Handy–Bessis bounds for the potential −4/r + 0.5r⁴ (three dimensions, ℓ = 0)

A particle in three dimensions has H = p² + V(r), with V = −4/r + 0.5r⁴ and ħ = 2m = 1. Its angular momentum is ℓ = 0. Bound the lowest level of this sector, E₀.

Bounds, including derived ones, are rounded outwards (lower ones down, upper ones up). Widths come from the printed numbers.

The reduced radial function u obeys −u″ + Uu = Eu, with U = V, and vanishes at the origin like r. The lowest state has no node, so μₜ = ∫rᵗ Gu dr, with G = r, are the moments of a positive measure. For a test function Gh, (H − E)Gh = GR with
  R = −h″ − 2r⁻¹h′ + (0.5r⁴ − 4r⁻¹ − E)h.
At E = E₀, ∫GRu dr = 0. Taking h = rᵗ gives
  0.5μₜ₊₄ − Eμₜ − 4μₜ₋₁ − t(t + 1)μₜ₋₂ = 0
With μ₀ = 1, in terms of E, μ₁, μ₋₁, μ₂ and μ₃,
  μ₄ = 2E + 8μ₋₁
  μ₅ = 8 + 2Eμ₁ + 4μ₋₁
  μ₆ = 12 + 8μ₁ + 2Eμ₂
  μ₇ = 24μ₁ + 8μ₂ + 2Eμ₃

Their Hankel matrix must be positive, also when weighted by r⁻¹. For instance,
  μ₂μ₄ − μ₃² = 2Eμ₂ + 8μ₂μ₋₁ − μ₃² ≥ 0
  μ₃μ₅ − μ₄² = −4E² + 8μ₃ − 32Eμ₋₁ + 2Eμ₁μ₃ + 4μ₃μ₋₁ − 64μ₋₁² ≥ 0
Where that fails, some h has R > 0, which the integral above forbids at E₀. At E = −5,
  h = r⁴ − 6r³ + 14r² − 15.6r + 7.7
  h′ = 4r³ − 18r² + 28r − 15.6
  h″ = 12r² − 36r + 28
  R = 0.5r⁸ − 3r⁷ + 7r⁶ − 7.8r⁵ + 8.85r⁴ − 34r³ + 74r² − 62r + 16.9 + 0.4r⁻¹
R is positive for r > 0, with minimum 0.058 at r ≈ 0.742. As h > 0 too, the local energy E + R/h exceeds E, and E₀ > −5 (Barta).
At E = −2.3,
  h = r⁴ + 200r³ − 1200r² + 2500r − 1750
  h′ = 4r³ + 600r² − 2400r + 2500
  h″ = 12r² + 1200r − 2400
  R = 0.5r⁸ + 100r⁷ − 600r⁶ + 1250r⁵ − 872.7r⁴ + 456r³ − 3580r² + 8150r − 6825 + 2000r⁻¹
R is positive for r > 0, with minimum 53 at r ≈ 0.818. Here h changes sign at r ≈ 1.58. Kept only where h < 0, so that hR < 0, the test function is a trial state of energy below E, so E₀ < −2.3.
The table has the best bounds found as more moments are used, each with an exactly checked h. Diagonalization guides the search for E. The interval's width is relative to the first excitation energy in this sector, E₁ − E₀ ≈ 7.37.

moments up to | matrix size | E₀ | width | seconds
r⁴ | 3 | none | — | 0.01
r⁶ | 4 | ≥ −15.9 | — | 0.02
r⁸ | 5 | [−4.7, −2.6] | 0.28 | 0.02
r¹⁰ | 6 | [−3.668, −3.46] | 0.028 | 0.03
r¹² | 7 | [−3.6199, −3.6157] | 5.7×10⁻⁴ | 0.03
r¹⁴ | 8 | [−3.61871, −3.6178] | 1.2×10⁻⁴ | 0.04
r¹⁶ | 9 | [−3.61860, −3.618509] | 1.2×10⁻⁵ | 0.04
r²⁰ | 11 | [−3.6185338, −3.6185304] | 4.6×10⁻⁷ | 0.07
r²⁴ | 13 | [−3.61853117, −3.61853106] | 1.5×10⁻⁸ | 0.1

With moments up to r¹⁰: without the matrix weighted by r⁻¹, only E₀ ≥ −3.668 is found. Any positive factor may multiply both the measure and the test function, which changes the recursion. With moments up to r¹⁰, and factors scaled to the diagonalized state's size:

factor | E₀ | width
exp(−r) | [−3.637, −3.612] | 0.0034
exp(−2r) | [−3.629, −3.603] | 0.0035
exp(−6r) | [−3.640, −3.35] | 0.039
exp(−0.6r²) | [−3.68, −3.51] | 0.023
exp(−1.5r²) | [−3.658, −3.53] | 0.017
exp(−4r²) | ≤ −2.5 | —

With the factor exp(−r),
  R = −h″ + (2 − 2r⁻¹)h′ + (0.5r⁴ − 1 − 2r⁻¹ − E)h
  0.5μₜ₊₄ − [1 + E]μₜ + 2(t − 1)μₜ₋₁ − t(t + 1)μₜ₋₂ = 0
At E = −3.67,
  h = r⁴ − 5r³ + 15.3r² − 34.9r + 34.88
  h′ = 4r³ − 15r² + 30.6r − 34.9
  h″ = 12r² − 30r + 30.6
  R = 0.5r⁸ − 2.5r⁷ + 7.65r⁶ − 17.45r⁵ + 20.11r⁴ − 7.35r³ + 0.851r² − 2.583r + 1.3296 + 0.04r⁻¹
R is positive for r > 0, with minimum 0.087 at r ≈ 0.666. Also h > 0, so E₀ > −3.67.
At E = −3.4,
  h = r⁴ + 200r³ − 1300r² + 4000r − 4180
  h′ = 4r³ + 600r² − 2600r + 4000
  h″ = 12r² + 1200r − 2600
  R = 0.5r⁸ + 100r⁷ − 650r⁶ + 2000r⁵ − 2087.6r⁴ + 486r³ − 2340r² + 4600r − 2232 + 360r⁻¹
R is positive for r > 0, with minimum 95 at r ≈ 1.32. Here h changes sign at r ≈ 1.81, so E₀ < −3.4.

moments up to | E₀ with this factor | width | seconds
r⁴ | none | — | 0.009
r⁶ | [−4.6, −2.4] | 0.30 | 0.02
r⁸ | [−3.658, −3.48] | 0.024 | 0.02
r¹⁰ | [−3.637, −3.612] | 0.0034 | 0.02
r¹² | [−3.6195, −3.6154] | 5.6×10⁻⁴ | 0.03
r¹⁴ | [−3.61903, −3.61840] | 8.5×10⁻⁵ | 0.04
r¹⁶ | [−3.618554, −3.61843] | 1.7×10⁻⁵ | 0.04
r²⁰ | [−3.6185317, −3.6185284] | 4.5×10⁻⁷ | 0.08
r²⁴ | [−3.61853111, −3.61853101] | 1.4×10⁻⁸ | 0.1

Together, these bounds put E₀ in [−3.61853111, −3.61853106].

Perturbation theory about the Coulomb potential −4/r, whose lowest state is r exp(−2r), multiplies that state by 1 + h₁ + h₂ + …, with
  h₁ = (−75r² − 50r³ − 30r⁴ − 16r⁵)/640
  h₂ = (20827125r² + 13884750r³ + 8573850r⁴ + 4680720r⁵ + 2275200r⁶ + 993600r⁷ + 338400r⁸ + 94720r⁹ + 18432r¹⁰)/58982400
Its partial sums, of the terms as rounded, compare with the best bounds on E₀ as follows.

order | energy term | sum | (sum − nearer bound)/(E₁ − E₀)
0 and 1 | −211/64 ≈ −3.297 | −3.297 | 0.044
2 | ≈ −2.119 | −5.416 | −0.24
3 | ≈ 37.483 | 32.067 | 4.8
4 | ≈ −1984.477 | −1952.410 | −260

Let E* be the lowest level for ℓ = 1. With test functions r² exp(−r) h,
  R = −h″ + (2 − 4r⁻¹)h′ + (0.5r⁴ − 1 − E)h
  0.5μₜ₊₄ − [1 + E]μₜ + 2tμₜ₋₁ − t(t + 3)μₜ₋₂ = 0
  μ₄ = 2 + 2E
  μ₅ = −4 + 2μ₁ + 2Eμ₁ + 8μ₋₁
  μ₆ = 20 − 8μ₁ + 2μ₂ + 2Eμ₂
At E = 1.3,
  h = r⁴ + 20r³ − 80r² − 20r + 220
  h′ = 4r³ + 60r² − 160r − 20
  h″ = 12r² + 120r − 160
  R = 0.5r⁸ + 10r⁷ − 40r⁶ − 10r⁵ + 107.7r⁴ − 38r³ + 276r² − 634r + 254 + 80r⁻¹
R is positive for r > 0, with minimum 3.8 at r ≈ 1.08. Also h > 0, so E* > 1.3.
At E = 2.2,
  h = r⁴ − 8r³ + 21r² − 16r − 5.1
  h′ = 4r³ − 24r² + 42r − 16
  h″ = 12r² − 48r + 42
  R = 0.5r⁸ − 4r⁷ + 10.5r⁶ − 8r⁵ − 5.75r⁴ + 33.6r³ − 143.2r² + 279.2r − 225.68 + 64r⁻¹
R is positive for r > 0, with minimum 0.23 at r ≈ 1.82. Here h changes sign at r ≈ 2.38, so E* < 2.2.
Moments up to r²⁴ put E* in [1.78462069, 1.78462149], and E* − E₀ in [5.40315175, 5.40315260].